A gap from dropping squares of the density: one C–C σ bond and one lone pair of malonaldehyde enol with its O1–C2–C3–C4 dihedral at 30°

Malonaldehyde enol (C₃H₄O₂, SMILES O=C/C=C\O, with its heavy atoms numbered from the left), turned about its C2–C3 bond so that the dihedral O1–C2–C3–C4 is 30° (from 180°). Bond lengths in Å: C2–C3 1.45. We keep 4 electrons in 3 localized RHF/6-31G orbitals, and freeze the other 34. Filled in the mean field: 1 = σ(C2–C3), 2 = sp(O1). Empty: 3 = σ*(C2–C3).
H = Σ h_pq E_pq + ½ Σ (pq|rs) (E_pq E_rs − δ_qr E_ps), where E_pq = a†_p↑ a_q↑ + a†_p↓ a_q↓. It is defined by these rounded integrals, in millihartree, with h_pq = h_qp and (pq|rs) = (qp|rs) = (rs|pq). Any others are small, and are set to zero.
h11 = −2098, h22 = −2246, h33 = −1016, h12 = 22, h13 = −91
(11|11) = 724, (11|22) = 265, (11|33) = 657, (22|22) = 876, (22|33) = 283, (33|33) = 647
(12|12) = 1, (13|13) = 152, (23|23) = 6
(11|12) = −8, (11|13) = 8, (11|23) = −10, (22|12) = 5, (22|13) = 42, (22|23) = 16, (33|12) = −6, (33|13) = 2, (33|23) = −7
(12|13) = −4, (12|23) = 2, (13|23) = 1

The aim is a proved window on the lowest singlet level, with a gap that comes from an operator below H whose levels can be written down. The exact low levels and their states were computed first, by diagonalization. No proof relies on them, but they were used to pose the problem, and help to choose where to start, which bounds to try or keep and when to stop. A ket such as |u2d⟩ is the normalized, spin-adapted configuration with those occupations n1, n2, …, where u and d are single electrons that raise and lower the running spin by ½ (Condon–Shortley phases, creators in orbital order). Numbers are shown rounded, so 0.00 need not be exactly zero, and bounds are rounded outwards. Any number whose inputs aren't all shown comes from unrounded values, and a list of the lowest or largest may stop within a tie.

Setting up
E₁ ≤ E₂ ≤ … are the levels of H on the 6 singlet configurations of 4 electrons.
Measure energies from ⟨220|H|220⟩ = 2h11 + 2h22 + (11|11) + (22|22) + 4(11|22) − 2(12|12) = −2·2098 − 2·2246 + 724 + 876 + 4·265 − 2 = −6030. The mean field of |220⟩, F_pq = h_pq + Σ_r n_r [(pq|rr) − ½(pr|rq)], has F11 = −845, F22 = −841, F33 = 706 and F12 = 19, with the rest at most 1 in size.
The lowest diagonal energies:
  |220⟩ at 0
  ⟨u2d|H|u2d⟩ = F33 − F11 − (11|33) + 2(13|13) = 706 + 845 − 657 + 2·152 = 1198 (σ → σ*)
  ⟨2ud|H|2ud⟩ = F33 − F22 − (22|33) + 2(23|23) = 706 + 841 − 283 + 2·6 = 1276 (sp(O1) → σ*)
  |022⟩ at 2149

A trial state for E₁
Let ψ be the normalized lowest state in a trial space of selected configurations, with the mean μ (an upper bound), the residual r = (H − μ)ψ and the variance σ² = |r|². Select |220⟩. Then μ = 0.0 and σ² = 23140. Adding a configuration f, with residual r and Δ = H_ff − μ, should lower μ by the second-order gain √(Δ²/4 + r²) − Δ/2 ≈ r²/Δ. Each addition cancels its share of σ², but brings new residuals.
Candidates to add:
  |022⟩ (σ² → σ*²): r = 152, Δ = 2149, gain 11, share 99.8%
Add it. Then μ = −10.698 and σ² = 43.5. If the first level is E and the second is at least β > μ, then ⟨(H − E)(H − β)⟩ ≥ 0 gives Temple's bound E ≥ μ − σ²/(β − μ), whose last term is the loss.

Dropping every square
For any occupations ν, put ρ_pp = n_p − ν_p and, for p < q, ρ_pq = E_pq + E_qp. With a and b running over these pairs, H = c + Σ u_a ρ_a + W, where W = ½ Σ (a|b) ρ_a ρ_b and u_pq = h_pq + Σ_r [ν_r (pq|rr) − ½(pr|rq)]. Any part of W with a positive definite matrix is a sum of squares and can be dropped, as in Onsager's argument.
Take ν from |220⟩, so that u_pq = F_pq + ½ Σ_r (ν_r − 1)(pr|rq):
  u11 = −845 + ½(724 + 1 − 152) = −558.5
  u22 = −841 + ½(1 + 876 − 6) = −405.5
  u33 = 706 + ½(152 + 6 − 647) = 461.5
  u12 = 17, u13 = 3, u23 = 9.5
There W has the mean ½ Σ (pq|pq)⟨ρ_pq²⟩ = 152 + 6 = 158, so c = −158. The matrix (a|b) is positive definite, by an exact check, so W ≥ 0. That leaves the one-electron operator 1770 + Σ u_pq E_pq. Rotating the orbitals to diagonalize u turns its diagonal into −560.4, −403.7 and 461.6. The lowest fillings in this sector:
  220, one singlet: 1770 − 2·560.4 − 2·403.7 = −158.2
  211, one singlet: −158.2 + 403.7 + 461.6 = 707.1
  121, one singlet: −158.2 + 560.4 + 461.6 = 863.8
So E₁ ≥ −159 and E₂ ≥ 707. With β = 707, E₁ ≥ −10.6978 − 43.5/718 = −10.759.

Keeping squares within bonds
To keep more, split the orbitals into pieces, and keep back from W some squares within single pieces. Borrow ½ε ρ_pq² for each pair across pieces, with ε the least whole number that makes the rest positive definite given Σ ρ_pp = 0. For such a pair u ρ_pq − ½ε ρ_pq² ≥ −(|u| + ε) m, where m can be n_p + n_q, 2 or 4 − n_p − n_q, and we take these for ν_p + ν_q below, at and above 2. What remains is a sum of independent pieces, whose levels add.
The pieces are (1,3) and orbital 2. With nothing kept, ε = 0 and level 2 is β = 673, with three electrons in (1,3) and one electron in orbital 2. Each round scans a grid of multiples for each square, and a grid of changes to all of them at once. Each row is the best of one scan.
Changing these multiples of squares, with any others as they were (a negative one is borrowed):
  70ρ13²: ε = 2, β = 737
  150(ρ11 + ρ33)²: ε = 0, β = 823
  60ρ13² and 50(ρ11 + ρ33)²: ε = 1, β = 780
Keep 150(ρ11 + ρ33)². Level 2 then has three electrons in (1,3) and one electron in orbital 2.
Changing these multiples of squares:
  70ρ13²: ε = 2, β = 887
  100(ρ11 + ρ33)²: ε = 0, β = 773
  60ρ13² and 200(ρ11 + ρ33)²: ε = 1, β = 930
Keep 60ρ13² and 200(ρ11 + ρ33)². Level 2 then has three electrons in (1,3) and one electron in orbital 2.
Changing these multiples of squares:
  65ρ13²: ε = 1, β = 935
  150(ρ11 + ρ33)²: ε = 1, β = 880
  65ρ13² and 250(ρ11 + ρ33)²: ε = 1, β = 985
Keep 65ρ13² and 250(ρ11 + ρ33)². Level 2 then has three electrons in (1,3) and one electron in orbital 2.
Changing these multiples of squares:
  70ρ13²: ε = 3, β = 984
  150(ρ11 + ρ33)²: ε = 1, β = 885
  70ρ13² and 300(ρ11 + ρ33)²: ε = 4, β = 1031
Keep 70ρ13² and 300(ρ11 + ρ33)². Level 2 then has three electrons in (1,3) and one electron in orbital 2.
Keeping 70ρ13² + 300(ρ11 + ρ33)², an exact check allows ε = 4. The pairs across pieces take c to −185 and the u_pp to −537.5, −384.5 and 461.5. Each piece's levels, for 0, 1, 2, … electrons:
  (1,3): 2275; 907, 1907; singlets 130, 1279, 2148 and triplet 999; 831, 1831; 2123
  orbital 2: 769; 384.5; 0
The lowest sums that can be a singlet:
  nothing excited: −185 + 130.2 + 0 = −54.8
  three electrons in (1,3) and one electron in orbital 2: −185 + 831.49 + 384.5 = 1030.99
  the second singlet of (1,3): −185 + 1279 + 0 = 1094.0
So E₁ ≥ −55 and E₂ ≥ 1030. With β = 1030, E₁ ≥ −10.6978 − 43.5/1041 = −10.740.
Keeping the Coulomb terms was also tried, and gives β = 851 in the best try (computed), so it isn't used. Treating the lowest few configurations exactly was also tried, and gives β = 1196 in the best try (computed), but the simpler bounds above are kept.

Improving the trial state for E₁
Candidates to add:
  |202⟩ (sp(O1)² → σ*²): r = 0.998·6 − 0.070 = 5.9, Δ = 3508, gain 0.010, share 80%
  |ud2⟩ (σ sp(O1) → σ*²): r = −0.998·1.4 − 0.070·20 = −2.8, Δ = 2300, gain 0.0034, share 18%
Add |202⟩, the best one of these for the window. Then μ = −10.7078 and σ² = 8.48. So E₁ ≥ −10.70777 − 8.48/1041 = −10.7160. Instead, |ud2⟩ gives μ = −10.7012, σ² = 35.65, E₁ ≥ −10.7355.

Result
So E₁ lies in [−10.716, −10.7077], a window of 0.0083. Diagonalization gives E₁ = −10.71168 and E₂ = 1196 (computed).
Temple's loss with each β, for the states with σ² = 43.5 and 8.48:
  no squares kept, β = 707: 0.061 and 0.012
  squares within bonds, β = 1030: 0.042 and 0.0081
  the exact E₂, β = 1196: 0.036 and 0.0070

A second case: one C–C σ bond and one C–O π bond of malonaldehyde enol with its O1–C2–C3–C4 dihedral at 150°

Malonaldehyde enol (C₃H₄O₂, SMILES O=C/C=C\O, with its heavy atoms numbered from the left), turned about its C2–C3 bond so that the dihedral O1–C2–C3–C4 is 150° (from 180°). Bond lengths in Å: O1–C2 1.21; C2–C3 1.45. We keep 4 electrons in 4 localized RHF/6-31G orbitals, and freeze the other 34. Filled in the mean field: 1 = σ(C2–C3), 2 = π(O1–C2). Empty: 3 = π*(O1–C2), 4 = σ*(C2–C3).
Now H has these integrals:
h11 = −2267, h22 = −1788, h33 = −1521, h44 = −1178, h12 = 1, h13 = −1, h14 = −136, h23 = 79, h24 = 2, h34 = 2
(11|11) = 724, (11|22) = 354, (11|33) = 449, (11|44) = 656, (22|22) = 568, (22|33) = 515, (22|44) = 364, (33|33) = 547, (33|44) = 455, (44|44) = 646
(12|12) = 12, (13|13) = 26, (14|14) = 151, (23|23) = 158, (24|24) = 9, (34|34) = 26
(11|14) = 7, (11|23) = −96, (11|34) = 2, (22|13) = 1, (22|14) = 69, (22|23) = 97, (22|24) = −1, (33|12) = −1, (33|13) = 1, (33|14) = 92, (33|23) = −2, (33|24) = −1, (33|34) = 1, (44|14) = 2, (44|23) = −87, (44|34) = 2
(12|13) = −16, (12|24) = 9, (12|34) = −16, (13|14) = 1, (13|23) = −1, (13|24) = −14, (13|34) = 23, (14|23) = −31, (23|34) = −2, (24|34) = −14

The aim is a proved window on the lowest singlet level, with a gap that comes from an operator below H whose levels can be written down. Again the exact levels and states were used to pose the problem, and help to choose where to start, which bounds to try or keep and when to stop.

Setting up
E₁ ≤ E₂ ≤ … are the levels of H on the 20 singlet configurations of 4 electrons.
Measure energies from ⟨2200|H|2200⟩ = 2h11 + 2h22 + (11|11) + (22|22) + 4(11|22) − 2(12|12) = −2·2267 − 2·1788 + 724 + 568 + 4·354 − 2·12 = −5426. The mean field of |2200⟩ has F11 = −847, F22 = −524, F33 = 223 and F44 = 702, with the rest at most 5 in size.
The lowest diagonal energies:
  |2200⟩ at 0
  ⟨2ud0|H|2ud0⟩ = F33 − F22 − (22|33) + 2(23|23) = 223 + 524 − 515 + 2·158 = 548 (π → π*)
  ⟨u2d0|H|u2d0⟩ = F33 − F11 − (11|33) + 2(13|13) = 223 + 847 − 449 + 2·26 = 673 (σ → π*)
  ⟨2020|H|2020⟩ = 2F33 − 2F22 + (22|22) + (33|33) − 4(22|33) + 2(23|23) = 2·223 + 2·524 + 568 + 547 − 4·515 + 2·158 = 865 (π² → π*²)
  |2u0d⟩ at 880, |ud20⟩ at 986

A trial state for E₁
Select |2200⟩. Then μ = 0.0 and σ² = 51400.
Candidates to add:
  |2020⟩: r = 158, Δ = 865, gain 28, share 49%
  |uudd⟩: r = −29.4, Δ = 1599, gain 0.54, share 2%
  |udud⟩: r = 45, Δ = 1331, gain 1.5, share 4%
  |0202⟩ (σ² → σ*²): r = 151, Δ = 2146, gain 11, share 44%
Add |2020⟩ and |0202⟩, the best two of these for μ. Then μ = −38.08 and σ² = 4720.

Dropping every square
Take ν from |2200⟩, so that u_pq = F_pq + ½ Σ_r (ν_r − 1)(pr|rq):
  u11 = −847 + ½(724 + 12 − 26 − 151) = −567.5
  u22 = −524 + ½(12 + 568 − 158 − 9) = −317.5
  u33 = 223 + ½(26 + 158 − 547 − 26) = 28.5
  u44 = 702 + ½(151 + 9 − 26 − 646) = 446
  u23 = 0 + ½(−16 + 97 + 2 + 14) = 48.5
  u12 = 1.5, u13 = 0.5, u14 = −4.5, u24 = 1.5, u34 = 4
There W has the mean ½ Σ (pq|pq)⟨ρ_pq²⟩ = 26 + 151 + 158 + 9 = 344, so c = −344. The matrix (a|b) is positive definite, by an exact check, so W ≥ 0. That leaves the one-electron operator 1426 + Σ u_pq E_pq. Rotating the orbitals to diagonalize u turns its diagonal into −567.5, −324.2, 35.1 and 446.1. The lowest fillings in this sector:
  2200, one singlet: 1426 − 2·567.5 − 2·324.2 = −357.4
  2110, one singlet: −357.4 + 324.2 + 35.1 = 1.9
  1210, one singlet: −357.4 + 567.53 + 35.13 = 245.3
So E₁ ≥ −358 and E₂ ≥ 1. With β = 1, E₁ ≥ −38.08 − 4720/39.1 = −159.

Keeping squares within bonds
The pieces are (1,4) and (2,3). With nothing kept, ε = 0 and level 2 is β = −8, with the second singlet of (2,3).
Changing these multiples of squares:
  45ρ14²: ε = 0, β = 78
  35(ρ23 − 0.3(ρ33 − ρ22))²: ε = 0, β = 148
  −100(ρ11 + ρ44)²: ε = 0, β = −8
  25ρ14², 25(ρ23 − 0.3(ρ33 − ρ22))² and −50(ρ11 + ρ44)²: ε = 0, β = 155
Keep 25ρ14², 25(ρ23 − 0.3(ρ33 − ρ22))² and −50(ρ11 + ρ44)². Level 2 then has the second singlet of (2,3).
Changing these multiples of squares:
  45ρ14²: ε = 0, β = 193
  40(ρ23 − 0.3(ρ33 − ρ22))²: ε = 0, β = 216
  −100(ρ11 + ρ44)²: ε = 0, β = 155
  40ρ14², 40(ρ23 − 0.3(ρ33 − ρ22))² and −100(ρ11 + ρ44)²: ε = 0, β = 226
Keep 40ρ14², 40(ρ23 − 0.3(ρ33 − ρ22))² and −100(ρ11 + ρ44)². Level 2 then has one electron in (1,4) and three electrons in (2,3). Another round finds nothing worth keeping.
Keeping 40ρ14² + 40(ρ23 − 0.3(ρ33 − ρ22))² − 100(ρ11 + ρ44)², an exact check allows ε = 0. The pairs across pieces take c to −348 and the u_pp to −566, −316, 24.5 and 442. Each piece's levels, for 0, 1, 2, … electrons:
  (1,4): 732; 506, 1514; singlets 77, 1168, 2099 and triplet 1008; 382, 1390; 484
  (2,3): 646; 360, 729; singlets 68, 515, 830 and triplet 355; 68, 437; 63
The lowest sums that can be a singlet:
  nothing excited: −348 + 76.796 + 68.195 = −203.01
  one electron in (1,4) and three electrons in (2,3): −348 + 506 + 68.1 = 226.1
  the second singlet of (2,3): −348 + 76.8 + 515.4 = 244.2
So E₁ ≥ −204 and E₂ ≥ 226. With β = 226, E₁ ≥ −38.08 − 4720/264 = −56.0.
Keeping the Coulomb terms was also tried, but no try beats the β = −111.5 of a diagonal bound without them (computed), so it isn't used. Treating the lowest few configurations exactly was also tried, and gives β = 478 in the best try (computed), but the simpler bounds above are kept.

Improving the trial state for E₁
Candidates to add:
  |2ud0⟩: r = 0.172·140 = 24.1, Δ = 586, gain 0.99, share 12%
  |udud⟩ (σ π → π* σ*): r = 0.983·45 + 0.17 + 0.068 = 44.5, Δ = 1369, gain 1.4, share 42%
  |0220⟩ (σ² → π*²): r = 0.983·26 − 0.17·12 − 0.068·26 = 22, Δ = 1705, gain 0.28, share 10%
  |0022⟩ (σ² π² → π*² σ*²): r = −0.172·151 − 0.068·158 = −36.7, Δ = 3027, gain 0.445, share 29%
Add |2ud0⟩, |udud⟩ and |0022⟩, the best three of these for the window. Then μ = −41.12 and σ² = 726. So E₁ ≥ −41.124 − 726/267 = −43.85. From here, aim for a window of at most 2 on E₁.
The largest |r| are 21 on |0220⟩, 10 on |0ud2⟩ and 8.4 on |uudd⟩. Add all above 20, which takes the trial space from six to seven configurations. Then μ = −41.39 and σ² = 283. So E₁ ≥ −41.389 − 283/267 = −42.45.

Result
So E₁ lies in [−42.45, −41.38], a window of 1.07. Diagonalization gives E₁ = −41.537 and E₂ = 486 (computed).
Temple's loss with each β, for the states with σ² = 4720 and 283:
  no squares kept, β = 1: 120 and 6.7
  squares within bonds, β = 226: 18 and 1.1
  the exact E₂, β = 486: 9.0 and 0.54